# Finding the square that refutes an approximate density matrix: one C–H σ bond and one lone pair of piperidine with its C5–H15 bond stretched to 2.40 Å

Piperidine (C₅H₁₁N, SMILES C1CCNCC1, with its heavy atoms numbered from the left), with its C5–H15 bond stretched from 1.09 to 2.40 Å. We keep 4 electrons in 3 localized RHF/6-31G orbitals, and freeze the other 44. Filled in the mean field: 1 = sp(N), 2 = σ(C5–H15). Empty: 3 = σ*(C5–H15).

H = Σ h_pq E_pq + ½ Σ (pq|rs) (E_pq E_rs − δ_qr E_ps), where E_pq = a†_p↑ a_q↑ + a†_p↓ a_q↓. It is defined by these rounded integrals, in millihartree, with h_pq = h_qp and (pq|rs) = (qp|rs) = (rs|pq). Any others are zero.
h11 = −1604, h22 = −1165, h33 = −1063, h12 = −32, h13 = 42, h23 = −75
(11|11) = 704, (11|22) = 215, (11|33) = 272, (22|22) = 420, (22|33) = 408, (33|33) = 469
(12|12) = 3, (13|13) = 16, (23|23) = 153
(11|12) = 3, (11|13) = −69, (11|23) = 57, (22|12) = −3, (22|13) = 23, (22|23) = −38, (33|12) = 7, (33|13) = 24, (33|23) = 42
(12|13) = 1, (12|23) = 19

Proved bounds are rounded outwards. Means, estimates and other approximate numbers below are rounded one at a time, so a list of them can miss its exact total in the last digit, and one that shows as zero may just be small.

Several common approximations to the lowest energy E of 4 electrons aren't the energy of any state, so they can fall below E. When one does, its one- and two-electron density matrices must give a negative mean to some operator that is really nonnegative. The aim is to find a simple one, a square |A|² = A†A, since the same squares are what a rigorous lower bound would need.

## A trial state

H is small enough to diagonalize numerically, so we use the ground state and its energy to choose a short trial state, allowing up to six configurations and 20 determinants in all. For an upper bound, mix these configurations, where |2↑↓⟩ means a†_1↑ a†_1↓ a†_2↑ a†_3↓ acting on the vacuum, and so on:
φ1 = |220⟩
φ2 = |202⟩
φ3 = |2↑↓⟩ − |2↓↑⟩
The determinant |220⟩ has the energy −2·1604 − 2·1165 + 704 + 420 + 4·215 − 2·3 = −3560. By the Slater–Condon rules, the lower triangle of ⟨φi|H + 3560|φj⟩ is
φ1: 0
φ2: 153, 455
φ3: 0, 160, 688
Take ψ = 50 φ1 − 16 φ2 + 3 φ3. Then ⟨ψ|H + 3560|ψ⟩ = −137488 and ⟨ψ|ψ⟩ = 2774, so E ≤ −3560 − 137488/2774 ≤ −3609.5.

## Three approximations

For each excited configuration φk, let v be its matrix element with φ1, d its diagonal element in the matrix above, and s = ⟨φk|φk⟩. Second-order (Epstein–Nesbet) perturbation theory gives it the amplitude −v/d and lowers the energy by v²/d. Treating the excitations as independent solves each 2 × 2 problem with φ1 exactly, which lowers the energy by √((d/2s)² + v²/s) − d/2s. The coupled electron pair approximation CEPA(0) keeps the couplings between the excitations, and solves Σ_l K_kl t_l = −v_k, with K the excited configurations' block of the matrix above. Each excitation then lowers the energy by −v t. We confine all three methods to these configurations, which we picked from the single and double excitations of φ1 in the ground state.

| configuration | v | d | s | second order | independent | CEPA(0) t | −v t |
| --- | --- | --- | --- | --- | --- | --- | --- |
| φ2 | 153 | 455 | 1 | 51.4 | 46.7 | −0.366 | 56.0 |
| φ3 | 0 | 688 | 2 | 0.0 | 0.0 | 0.085 | 0.0 |

The energies are about −3611.4 from second-order perturbation theory, −3606.7 from independent excitations and −3616.0 from CEPA(0). Diagonalizing gives E ≈ −3610.1 (computed, not proved), so two of them are too low. Consider CEPA(0).

## Its density matrices

The linear equations make ⟨u|H − E₁|u⟩ stationary, for u = φ1 + Σ t φ and E₁ the energy of φ1, and its value is then Σ v t. So the method's energy is Σ w ⟨u|H|u⟩ for these unnormalized vectors u and weights w, with the amplitudes rounded:
u1 = φ1 − 0.366 φ2 + 0.085 φ3, with w = 1
u2 = φ1, with w = −0.148406
The last weight makes Σ w ⟨u|u⟩ = 1. With these rounded amplitudes, taking the means of all one- and two-electron operators by the same rule gives the energy −3616.0 and the occupations (2.000, 1.718, 0.282), after rounding. Only φ1 has a negative weight. So a square can be negative only if it is smaller on u1 than on φ1, for their lengths.

## The search

Let P_pp = a_p↓ a_p↑ and P_pq = a_q↓ a_p↑ + a_p↓ a_q↑ remove singlet pairs, let R_pq = (√2 a_q↑ a_p↑, a_q↓ a_p↑ + a_q↑ a_p↓, √2 a_q↓ a_p↓) remove a triplet pair, and let S_pq = ½ a_p† σ a_q, with σ the Pauli matrices. Write P12 for P_pq with p = 1 and q = 2, and so on, and sum a vector's square over its components. Squares of the P and R make up the D condition, those of their adjoints the Q condition, and those of the E and S the G condition. In each of the six types P, R, P†, R†, E and S, start from an operator A that annihilates φ1, and an operator B that takes φ1, or another configuration, to the same place as A takes an excited configuration. The mean of |A + cB|² is least at c = −⟨A†B⟩/⟨B†B⟩, where it is ⟨A†A⟩ − ⟨A†B⟩²/⟨B†B⟩. To find such pairs, compute these means for every A that annihilates φ1 and every B of its type that doesn't, apart from the E_pp and S_pp.

Of the ten pairs with |⟨A†B⟩| > 0.02 and ⟨B†B⟩ > 0.1, the table has the eight with the largest ⟨A†B⟩²/⟨B†B⟩, taking at most two of each type.

| A | B | ⟨A†A⟩ | ⟨A†B⟩ | ⟨B†B⟩ | least mean |
| --- | --- | --- | --- | --- | --- |
| P23 | P22 | 0.0289 | 0.1700 | 0.8516 | −0.0050 |
| P33 | P22 | 0.1340 | −0.3660 | 0.8516 | −0.0233 |
| R13 | R12 | 0.8471 | 0.3233 | 5.1529 | 0.8268 |
| P22† | P33† | 0.1340 | −0.3660 | 0.8516 | −0.0233 |
| P23† | P33† | 0.0289 | −0.1700 | 0.8516 | −0.0050 |
| E21 | E31 | 0.2824 | −0.1078 | 1.7176 | 0.2756 |
| E23 | E32 | 0.2968 | −0.7320 | 1.7321 | −0.0125 |
| S23 | S32 | 0.2009 | 0.5490 | 1.2774 | −0.0350 |

An operator can take part in several excitations, and then it needs a partner for each. So in each type, take up to ten operators from the leading pairs, and try every set of two to four of them that has an A and a B and is connected by means above 0.02 in size. The best set is the one whose matrix of means ⟨X†Y⟩ has the lowest eigenvalue, after a penalty for each extra operator. Of the twelve sets tried, the best in each type has only two operators.

## A negative square

Among the best sets of each type, the most negative eigenvalue is about −0.0297, and comes from moving an electron with a spin matrix. Rounding its eigenvector gives the square
|S23 − 0.42 S32|²
Its matrix elements ⟨u|·|u⟩ in u1 and u2 are about 0.004374 and 0.264600. With their weights these add up to about −0.03489, and exact arithmetic confirms that the sum is negative. In ψ, which is a real state, the same square has the mean 0.01352.

## Result

So it is proved that no state, pure or mixed, has these density matrices: they break the G condition. The lowest eigenvalues of the whole D, Q and G matrices, in these operators, are about −0.0233, −0.0233 and −0.0434. Imposing all three conditions and minimizing gives a lower bound of about −3610.1 (computed, not proved), which rules out the approximate energy too, by 5.9.

# The same method for 8 electrons in 6 orbitals of the molecule NC(F)CF

The molecule C₂H₅F₂N (SMILES NC(F)CF, with its heavy atoms numbered from the left). Bond lengths in Å: N–C2 1.41; C2–C4 1.53. We keep 8 electrons in 6 localized RHF/6-31G* orbitals, and freeze the other 34. Filled in the mean field: 1 = σ(N–C2), 2 = σ(C2–C4), 3 = p(F3), 4 = sp(N). Empty: 5 = σ*(C2–C4), 6 = σ*(N–C2). Only the repulsion integrals that round to at least 30 millihartree in size are kept, and the mean field of the others is included in h.

H = Σ h_pq E_pq + ½ Σ (pq|rs) (E_pq E_rs − δ_qr E_ps), where E_pq = a†_p↑ a_q↑ + a†_p↓ a_q↓. It is defined by these rounded integrals, in units of 10 millihartree, with h_pq = h_qp and (pq|rs) = (qp|rs) = (rs|pq). Any others are zero.
h11 = −409, h22 = −345, h33 = −310, h44 = −320, h55 = −249, h66 = −303, h12 = −11, h13 = 5, h14 = −12, h15 = −6, h16 = −4, h23 = −5, h24 = −2, h25 = −34, h26 = 6, h34 = −3, h35 = 4, h36 = 1, h46 = −6, h56 = −1
(11|11) = 78, (11|22) = 40, (11|33) = 29, (11|44) = 53, (11|55) = 41, (11|66) = 69, (22|22) = 73, (22|33) = 29, (22|44) = 28, (22|55) = 64, (22|66) = 43, (33|33) = 89, (33|44) = 22, (33|55) = 30, (33|66) = 31, (44|44) = 69, (44|55) = 27, (44|66) = 51, (55|55) = 62, (55|66) = 43, (66|66) = 67
(14|14) = 4, (16|16) = 17, (25|25) = 15, (46|46) = 3
(11|16) = 4, (11|25) = 9, (11|26) = −3, (11|36) = 3, (11|46) = 3, (22|15) = 3, (22|16) = −9, (33|16) = −4, (33|25) = 4, (33|35) = −4, (33|36) = −6, (44|14) = 4, (44|16) = 13, (44|25) = 4, (55|16) = −9, (66|25) = 11
(16|25) = −4

Several common approximations to the lowest energy E of 8 electrons aren't the energy of any state, so they can fall below E.

## A trial state

H is small enough to diagonalize numerically, so we use the ground state and its energy to choose a short trial state, allowing up to six configurations and 20 determinants in all. For an upper bound, mix these configurations, where |22↑20↓⟩ means a†_1↑ a†_1↓ a†_2↑ a†_2↓ a†_3↑ a†_4↑ a†_4↓ a†_6↓ acting on the vacuum, and so on:
φ1 = |222200⟩
φ2 = |022202⟩
φ3 = |202220⟩
φ4 = |↑↑22↓↓⟩ − |↑↓22↑↓⟩ − |↓↑22↓↑⟩ + |↓↓22↑↑⟩
φ5 = |222002⟩
φ6 = |22↑20↓⟩ − |22↓20↑⟩
The determinant |222200⟩ has the energy −2·409 − 2·345 − 2·310 − 2·320 + 78 + 73 + 89 + 69 + 4·40 + 4·29 + 4·53 + 4·29 + 4·28 + 4·22 − 2·4 = −1663. By the Slater–Condon rules, the lower triangle of ⟨φi|H + 1663|φj⟩ is
φ1: 0
φ2: 17, 215
φ3: 15, 0, 185
φ4: −16, −16, −16, 896
φ5: 3, 4, 0, 0, 166
φ6: 2, 0, 0, 0, 0, 190
Take ψ = 200 φ1 − 15 φ2 − 16 φ3 + 3 φ4 − 3 φ5 − 2 φ6. Then ⟨ψ|H + 1663|ψ⟩ = −113011 and ⟨ψ|ψ⟩ = 40534, so E ≤ −1663 − 113011/40534 ≤ −1665.78.

## Three approximations

| configuration | v | d | s | second order | independent | CEPA(0) t | −v t |
| --- | --- | --- | --- | --- | --- | --- | --- |
| φ2 | 17 | 215 | 1 | 1.344 | 1.336 | −0.07765 | 1.320 |
| φ3 | 15 | 185 | 1 | 1.216 | 1.208 | −0.0798 | 1.197 |
| φ4 | −16 | 896 | 4 | 0.286 | 0.285 | 0.01505 | 0.241 |
| φ5 | 3 | 166 | 1 | 0.054 | 0.054 | −0.0162 | 0.049 |
| φ6 | 2 | 190 | 2 | 0.021 | 0.021 | −0.0105 | 0.021 |

The energies are about −1665.92 from second-order perturbation theory, −1665.90 from independent excitations and −1665.83 from CEPA(0). Diagonalizing gives E ≈ −1665.84 (computed, not proved), so two of them are too low. Consider second-order perturbation theory.

## Its density matrices

For u = φ1 + t φk, and E₁ the energy of φ1, ⟨u|H − E₁|u⟩ is 2tv + t²d, which is −v²/d at t = −v/d. So the method's energy is Σ w ⟨u|H|u⟩ for these unnormalized vectors u and weights w, with the amplitudes rounded:
u1 = φ1 − 0.079 φ2, with w = 1
u2 = φ1 − 0.081 φ3, with w = 1
u3 = φ1 + 0.018 φ4, with w = 1
u4 = φ1 − 0.018 φ5, with w = 1
u5 = φ1 − 0.011 φ6, with w = 1
u6 = φ1, with w = −4.014664
With these rounded amplitudes, taking the means of all one- and two-electron operators by the same rule gives the energy −1665.92 and the occupations (1.986, 1.986, 2.000, 1.999, 0.014, 0.015), after rounding. Only φ1 has a negative weight. So a square can be negative only if it is smaller on the other vectors, taken together, than on φ1, for their lengths.

## The search

Of the 34 pairs with |⟨A†B⟩| > 0.02 and ⟨B†B⟩ > 0.1, the table has the eight with the largest ⟨A†B⟩²/⟨B†B⟩, taking at most two of each type.

| A | B | ⟨A†A⟩ | ⟨A†B⟩ | ⟨B†B⟩ | least mean |
| --- | --- | --- | --- | --- | --- |
| P55 | P22 | 0.00656 | −0.08100 | 0.99214 | −0.0001 |
| P66 | P11 | 0.0066 | −0.0790 | 0.9925 | 0.0003 |
| P11† | P66† | 0.0062 | −0.0790 | 0.9919 | −0.0001 |
| P22† | P55† | 0.00656 | −0.08100 | 0.99214 | −0.0001 |
| E16 | E61 | 0.0151 | −0.1580 | 1.9866 | 0.0025 |
| E25 | E52 | 0.0157 | −0.1620 | 1.9869 | 0.0025 |
| S16 | S61 | 0.00936 | 0.11850 | 1.48803 | −0.0001 |
| S25 | S52 | 0.0098 | 0.1215 | 1.4882 | −0.0001 |

Of the 36 sets tried, here is the best in each type, unless it has only two operators, with the lower triangle of its matrix of means.

For adding a singlet pair:
P11†: 0.0062
P36†: 0.0000, 0.0005
P66†: −0.0790, 0.0220, 0.9919
Before rounding, its lowest eigenvalue is about −0.0018.

For adding a triplet pair:
R12†: 0.0019
R35†: 0.0000, 0.0007
R56†: −0.1080, −0.0660, 5.9147
Before rounding, its lowest eigenvalue is about −0.0012.

For moving an electron:
E16: 0.0151
E25: 0.0000, 0.0157
E52: 0.0720, −0.1620, 1.9869
E61: −0.1580, 0.0720, 0.0000, 1.9866
Before rounding, its lowest eigenvalue is about −0.0115.

## A negative square

Among the best sets of each type, the most negative eigenvalue is about −0.0115, and comes from moving an electron. Rounding its eigenvector gives the square
|E16 − E25 − 0.12 E52 + 0.12 E61|²
Its matrix elements ⟨u|·|u⟩ in u1, u2, u3, u4, u5 and u6 are about 0.03234, 0.03203, 0.02830, 0.05761, 0.05761 and 0.05760. With their weights these add up to about −0.02335, and exact arithmetic confirms that the sum is negative. In ψ, which is a real state, the same square has the mean 0.00131.

## Result

So it is proved that no state, pure or mixed, has these density matrices: they break the G condition. The lowest eigenvalues of the whole D, Q and G matrices, in these operators, are about −0.0001, −0.0025 and −0.0118. Imposing all three conditions and minimizing gives a lower bound of about −1665.86 (computed, not proved), which rules out the approximate energy too, by 0.06.

# The same method for 4 electrons in 5 orbitals of cyclopropenone with its O–C2 bond stretched to 1.55 Å

Cyclopropenone (C₃H₂O, SMILES O=C1C=C1, with its heavy atoms numbered from the left), with its O–C2 bond stretched from 1.19 to 1.55 Å. Bond lengths in Å: C2–C3, C2–C4 1.43; C3–C4 1.35. We keep 4 electrons in 5 localized RHF/6-31G orbitals, and freeze the other 24. Filled in the mean field: 1 = σ(O–C2), 2 = π(C2–C3–C4). Empty: 3 = π*(C3–C4), 4 = p(C2), 5 = σ*(O–C2).

H = Σ h_pq E_pq + ½ Σ (pq|rs) (E_pq E_rs − δ_qr E_ps), where E_pq = a†_p↑ a_q↑ + a†_p↓ a_q↓. It is defined by these rounded integrals, in millihartree, with h_pq = h_qp and (pq|rs) = (qp|rs) = (rs|pq). Any others are zero.
h11 = −2000, h22 = −1528, h33 = −1096, h44 = −1408, h55 = −1197, h15 = 123, h24 = −162
(11|11) = 668, (11|22) = 291, (11|33) = 242, (11|44) = 472, (11|55) = 632, (22|22) = 425, (22|33) = 439, (22|44) = 376, (22|55) = 267, (33|33) = 498, (33|44) = 336, (33|55) = 226, (44|44) = 503, (44|55) = 440, (55|55) = 685
(12|12) = 9, (14|14) = 40, (15|15) = 179, (23|23) = 118, (24|24) = 75, (25|25) = 5, (34|34) = 36, (45|45) = 30
(11|15) = −11, (11|24) = 100, (22|15) = −59, (22|24) = −20, (33|15) = −43, (33|24) = −66, (44|15) = −81, (44|24) = 84, (55|15) = 84, (55|24) = 84
(12|14) = 17, (12|25) = −6, (12|45) = −14, (14|25) = −12, (14|45) = −29, (15|24) = −32, (23|34) = −63, (25|45) = 11

Several common approximations to the lowest energy E of 4 electrons aren't the energy of any state, so they can fall below E.

## A trial state

H is small enough to diagonalize numerically, so we use the ground state and its energy to choose a short trial state, allowing up to six configurations and 20 determinants in all. For an upper bound, mix these configurations, where |↑↓0↑↓⟩ means a†_1↑ a†_2↓ a†_4↑ a†_5↓ acting on the vacuum, and so on:
φ1 = |22000⟩
φ2 = |02002⟩
φ3 = |20200⟩
φ4 = |20020⟩
φ5 = |↑↑0↓↓⟩ − 2|↑↓0↑↓⟩ + |↑↓0↓↑⟩ + |↓↑0↑↓⟩ − 2|↓↑0↓↑⟩ + |↓↓0↑↑⟩
φ6 = |02020⟩
The determinant |22000⟩ has the energy −2·2000 − 2·1528 + 668 + 425 + 4·291 − 2·9 = −4817. By the Slater–Condon rules, the lower triangle of ⟨φi|H + 4817|φj⟩ is
φ1: 0
φ2: 179, 1535
φ3: 118, 0, 759
φ4: 75, 0, 36, 980
φ5: −192, −108, 0, −108, 15162
φ6: 40, 30, 0, 9, 84, 1227
Take ψ = 100 φ1 − 11 φ2 − 14 φ3 − 7 φ4 + φ5 − 3 φ6. Then ⟨ψ|H + 4817|ψ⟩ = −470078 and ⟨ψ|ψ⟩ = 10387, so E ≤ −4817 − 470078/10387 ≤ −4862.2.

## Three approximations

| configuration | v | d | s | second order | independent | CEPA(0) t | −v t |
| --- | --- | --- | --- | --- | --- | --- | --- |
| φ2 | 179 | 1535 | 1 | 20.87 | 20.60 | −0.1152 | 20.62 |
| φ3 | 118 | 759 | 1 | 18.35 | 17.92 | −0.1522 | 17.96 |
| φ4 | 75 | 980 | 1 | 5.74 | 5.71 | −0.069395 | 5.20 |
| φ5 | −192 | 15162 | 12 | 2.43 | 2.43 | 0.0115 | 2.21 |
| φ6 | 40 | 1227 | 1 | 1.30 | 1.30 | −0.030 | 1.20 |

The energies are about −4865.7 from second-order perturbation theory, −4865.0 from independent excitations and −4864.2 from CEPA(0). Diagonalizing gives E ≈ −4863.5 (computed, not proved), so all three are too low. Consider independent excitations.

## Its density matrices

For u = φ1 + t φk, and E₁ the energy of φ1, ⟨u|H − E₁|u⟩ is 2tv + t²d. Dividing by ⟨u|u⟩ and minimizing solves the 2 × 2 problem. So the method's energy is Σ w ⟨u|H|u⟩ for these unnormalized vectors u and weights w, with the amplitudes rounded:
u1 = φ1 − 0.115 φ2, with w = 1/1.013225
u2 = φ1 − 0.152 φ3, with w = 1/1.023104
u3 = φ1 − 0.076 φ4, with w = 1/1.005776
u4 = φ1 + 0.013 φ5, with w = 1/1.002028
u5 = φ1 − 0.033 φ6, with w = 1/1.001089
u6 = φ1, with w = −4
With these rounded amplitudes, taking the means of all one- and two-electron operators by the same rule gives the energy −4865.0 and the occupations (1.970, 1.941, 0.045, 0.016, 0.028), after rounding. Only φ1 has a negative weight. So a square can be negative only if it is smaller on the other vectors, taken together, than on φ1, for their lengths.

## The search

Of the 24 pairs with |⟨A†B⟩| > 0.02 and ⟨B†B⟩ > 0.1, the table has the eight with the largest ⟨A†B⟩²/⟨B†B⟩, taking at most two of each type.

| A | B | ⟨A†A⟩ | ⟨A†B⟩ | ⟨B†B⟩ | least mean |
| --- | --- | --- | --- | --- | --- |
| P33 | P22 | 0.0226 | −0.1486 | 0.9697 | −0.0002 |
| P55 | P11 | 0.0131 | −0.1135 | 0.9838 | 0.0000 |
| P11† | P55† | 0.01414 | −0.11350 | 0.98492 | 0.0011 |
| P22† | P33† | 0.0283 | −0.1486 | 0.9774 | 0.0057 |
| E15 | E51 | 0.0291 | −0.2270 | 1.9707 | 0.0030 |
| E23 | E32 | 0.0452 | −0.2971 | 1.9413 | −0.0003 |
| S15 | S51 | 0.0198 | 0.1702 | 1.4760 | 0.0002 |
| S23 | S32 | 0.0339 | 0.2229 | 1.4560 | −0.0002 |

Of the 42 sets tried, here is the best in each type, unless it has only two operators, with the lower triangle of its matrix of means.

For removing a singlet pair:
P33: 0.0226
P44: 0.0000, 0.0068
P22: −0.1486, −0.0756, 0.9697
Before rounding, its lowest eigenvalue is about −0.0109.

For adding a singlet pair:
P11†: 0.0141
P22†: 0.0000, 0.0283
P33†: 0.0000, −0.1486, 0.9774
P44†: −0.0330, −0.0756, 0.0000, 0.9911
Before rounding, its lowest eigenvalue is about −0.0005.

For moving an electron:
E15: 0.0291
E24: 0.0000, 0.0145
E42: 0.0778, −0.1511, 1.9402
E51: −0.2270, 0.0778, 0.0000, 1.9707
Before rounding, its lowest eigenvalue is about −0.0150.

For moving an electron with a spin matrix:
S14: 0.0026
S25: 0.0000, 0.0010
S41: 0.0494, −0.0389, 1.4682
S52: −0.0389, 0.0000, 0.0000, 1.4359
Before rounding, its lowest eigenvalue is about −0.0014.

## A negative square

Among the best sets of each type, the most negative eigenvalue is about −0.0150, and comes from moving an electron. Rounding its eigenvector gives the square
|−0.99 E15 + E24 + 0.12 E42 − 0.15 E51|²
Its matrix elements ⟨u|·|u⟩ in u1, u2, u3, u4, u5 and u6 are about 0.03179, 0.07484, 0.04913, 0.03800, 0.07380 and 0.07380. With their weights these add up to about −0.03018, and exact arithmetic confirms that the sum is negative. In ψ, which is a real state, the same square has the mean 0.00287.

## Result

So it is proved that no state, pure or mixed, has these density matrices: they break the G condition. The lowest eigenvalues of the whole D, Q and G matrices, in these operators, are about −0.0120, −0.0025 and −0.0150. Imposing all three conditions and minimizing gives a lower bound of about −4865.3 (computed, not proved), which is 0.3 below the approximate energy. So these squares rule out the method's density matrices, but this bound doesn't rule out its energy.

# The same method for 4 electrons in 5 orbitals of cyclopropenone with its O–C2 bond stretched to 2.10 Å

Cyclopropenone (C₃H₂O, SMILES O=C1C=C1, with its heavy atoms numbered from the left), with its O–C2 bond stretched from 1.19 to 2.10 Å. Bond lengths in Å: C2–C3, C2–C4 1.43; C3–C4 1.35. We keep 4 electrons in 5 localized RHF/6-31G orbitals, and freeze the other 24. Filled in the mean field: 1 = σ(O–C2), 2 = π(C2–C3–C4). Empty: 3 = π*(C3–C4), 4 = p(C2), 5 = σ*(O–C2).

H = Σ h_pq E_pq + ½ Σ (pq|rs) (E_pq E_rs − δ_qr E_ps), where E_pq = a†_p↑ a_q↑ + a†_p↓ a_q↓. It is defined by these rounded integrals, in millihartree, with h_pq = h_qp and (pq|rs) = (qp|rs) = (rs|pq). Any others are zero.
h11 = −1735, h22 = −1534, h33 = −1105, h44 = −1420, h55 = −938, h15 = 190, h24 = −171
(11|11) = 602, (11|22) = 308, (11|33) = 255, (11|44) = 483, (11|55) = 410, (22|22) = 422, (22|33) = 437, (22|44) = 392, (22|55) = 198, (33|33) = 498, (33|44) = 352, (33|55) = 174, (44|44) = 529, (44|55) = 283, (55|55) = 723
(12|12) = 14, (13|13) = 1, (14|14) = 68, (15|15) = 91, (23|23) = 117, (24|24) = 83, (25|25) = 2, (34|34) = 41, (45|45) = 11
(11|15) = −91, (11|24) = 111, (22|15) = −52, (22|24) = −22, (33|15) = −38, (33|24) = −71, (44|15) = −98, (44|24) = 88, (55|15) = 114, (55|24) = 52
(12|14) = 30, (12|25) = −5, (12|45) = −11, (14|25) = −10, (14|45) = −26, (15|24) = −29, (23|34) = −67, (25|45) = 4

Several common approximations to the lowest energy E of 4 electrons aren't the energy of any state, so they can fall below E.

## A trial state

H is small enough to diagonalize numerically, so we use the ground state and its energy to choose a short trial state, allowing up to six configurations and 20 determinants in all. For an upper bound, mix these configurations, where |↑↓0↑↓⟩ means a†_1↑ a†_2↓ a†_4↑ a†_5↓ acting on the vacuum, and so on:
φ1 = |22000⟩
φ2 = |20200⟩
φ3 = |02002⟩
φ4 = |20020⟩
φ5 = |02020⟩
φ6 = |↑↑0↓↓⟩ − 2|↑↓0↑↓⟩ + |↑↓0↓↑⟩ + |↓↑0↑↓⟩ − 2|↓↑0↓↑⟩ + |↓↓0↑↑⟩
The determinant |22000⟩ has the energy −2·1735 − 2·1534 + 602 + 422 + 4·308 − 2·14 = −4310. By the Slater–Condon rules, the lower triangle of ⟨φi|H + 4310|φj⟩ is
φ1: 0
φ2: 117, 748
φ3: 91, 0, 1299
φ4: 83, 41, 0, 927
φ5: 68, 0, 11, 14, 755
φ6: −174, 0, −108, −108, 66, 9438
Take ψ = 200 φ1 − 29 φ2 − 13 φ3 − 15 φ4 − 17 φ5 + 3 φ6. Then ⟨ψ|H + 4310|ψ⟩ = −1580205 and ⟨ψ|ψ⟩ = 41632, so E ≤ −4310 − 1580205/41632 ≤ −4347.9.

## Three approximations

| configuration | v | d | s | second order | independent | CEPA(0) t | −v t |
| --- | --- | --- | --- | --- | --- | --- | --- |
| φ2 | 117 | 748 | 1 | 18.30 | 17.87 | −0.15206 | 17.79 |
| φ3 | 91 | 1299 | 1 | 6.37 | 6.34 | −0.06785 | 6.17 |
| φ4 | 83 | 927 | 1 | 7.43 | 7.37 | −0.0794 | 6.59 |
| φ5 | 68 | 755 | 1 | 6.12 | 6.08 | −0.0891 | 6.06 |
| φ6 | −174 | 9438 | 12 | 3.21 | 3.19 | 0.01737 | 3.02 |

The energies are about −4351.4 from second-order perturbation theory, −4350.9 from independent excitations and −4349.6 from CEPA(0). Diagonalizing gives E ≈ −4350.2 (computed, not proved), so two of them are too low. Consider second-order perturbation theory.

## Its density matrices

For u = φ1 + t φk, and E₁ the energy of φ1, ⟨u|H − E₁|u⟩ is 2tv + t²d, which is −v²/d at t = −v/d. So the method's energy is Σ w ⟨u|H|u⟩ for these unnormalized vectors u and weights w, with the amplitudes rounded:
u1 = φ1 − 0.156 φ2, with w = 1
u2 = φ1 − 0.07 φ3, with w = 1
u3 = φ1 − 0.09 φ4, with w = 1
u4 = φ1 − 0.09 φ5, with w = 1
u5 = φ1 + 0.018 φ6, with w = 1
u6 = φ1, with w = −4.049324
With these rounded amplitudes, taking the means of all one- and two-electron operators by the same rule gives the energy −4351.4 and the occupations (1.970, 1.931, 0.049, 0.036, 0.014), after rounding. Only φ1 has a negative weight. So a square can be negative only if it is smaller on the other vectors, taken together, than on φ1, for their lengths.

## The search

Of the 26 pairs with |⟨A†B⟩| > 0.02 and ⟨B†B⟩ > 0.1, the table has the eight with the largest ⟨A†B⟩²/⟨B†B⟩, taking at most two of each type.

| A | B | ⟨A†A⟩ | ⟨A†B⟩ | ⟨B†B⟩ | least mean |
| --- | --- | --- | --- | --- | --- |
| P33 | P22 | 0.02434 | −0.15600 | 0.96368 | −0.0009 |
| P44 | P22 | 0.0162 | −0.0900 | 0.9637 | 0.0078 |
| P11† | P44† | 0.0130 | −0.0900 | 0.9799 | 0.0047 |
| P22† | P33† | 0.0324 | −0.1560 | 0.9757 | 0.0075 |
| E23 | E32 | 0.0487 | −0.3120 | 1.9312 | −0.0017 |
| E24 | E42 | 0.0220 | −0.1800 | 1.9170 | 0.0051 |
| S23 | S32 | 0.0365 | 0.2340 | 1.4484 | −0.0013 |
| S24 | S42 | 0.0126 | 0.1350 | 1.4338 | −0.0001 |

Of the 49 sets tried, here is the best in each type, unless it has only two operators, with the lower triangle of its matrix of means.

For removing a singlet pair:
P33: 0.0243
P44: 0.0000, 0.0162
P11: 0.0000, −0.0900, 0.9831
P22: −0.1560, −0.0900, 0.0000, 0.9637
Before rounding, its lowest eigenvalue is about −0.0147.

For adding a singlet pair:
P11†: 0.0130
P22†: 0.0000, 0.0324
P33†: 0.0000, −0.1560, 0.9757
P44†: −0.0900, −0.0900, 0.0000, 0.9799
Before rounding, its lowest eigenvalue is about −0.0065.

For moving an electron:
E15: 0.0156
E24: 0.0000, 0.0220
E42: 0.1080, −0.1800, 1.9170
E51: −0.1400, 0.1080, 0.0000, 1.9721
Before rounding, its lowest eigenvalue is about −0.0181.

For moving an electron with a spin matrix:
S14: 0.0141
S25: 0.0000, 0.0019
S41: 0.1350, −0.0540, 1.4645
Before rounding, its lowest eigenvalue is about −0.0042.

## A negative square

Among the best sets of each type, the most negative eigenvalue is about −0.0181, and comes from moving an electron. Rounding its eigenvector gives the square
|−0.99 E15 + E24 + 0.15 E42 − 0.12 E51|²
Its matrix elements ⟨u|·|u⟩ in u1, u2, u3, u4, u5 and u6 are about 0.07450, 0.05036, 0.03623, 0.07380, 0.02757 and 0.07380. With their weights these add up to about −0.03638, and exact arithmetic confirms that the sum is negative. In ψ, which is a real state, the same square has the mean 0.00350.

## Result

So it is proved that no state, pure or mixed, has these density matrices: they break the G condition. The lowest eigenvalues of the whole D, Q and G matrices, in these operators, are about −0.0160, −0.0085 and −0.0181. Imposing all three conditions and minimizing gives a lower bound of about −4354.3 (computed, not proved), which is 2.9 below the approximate energy. So these squares rule out the method's density matrices, but this bound doesn't rule out its energy.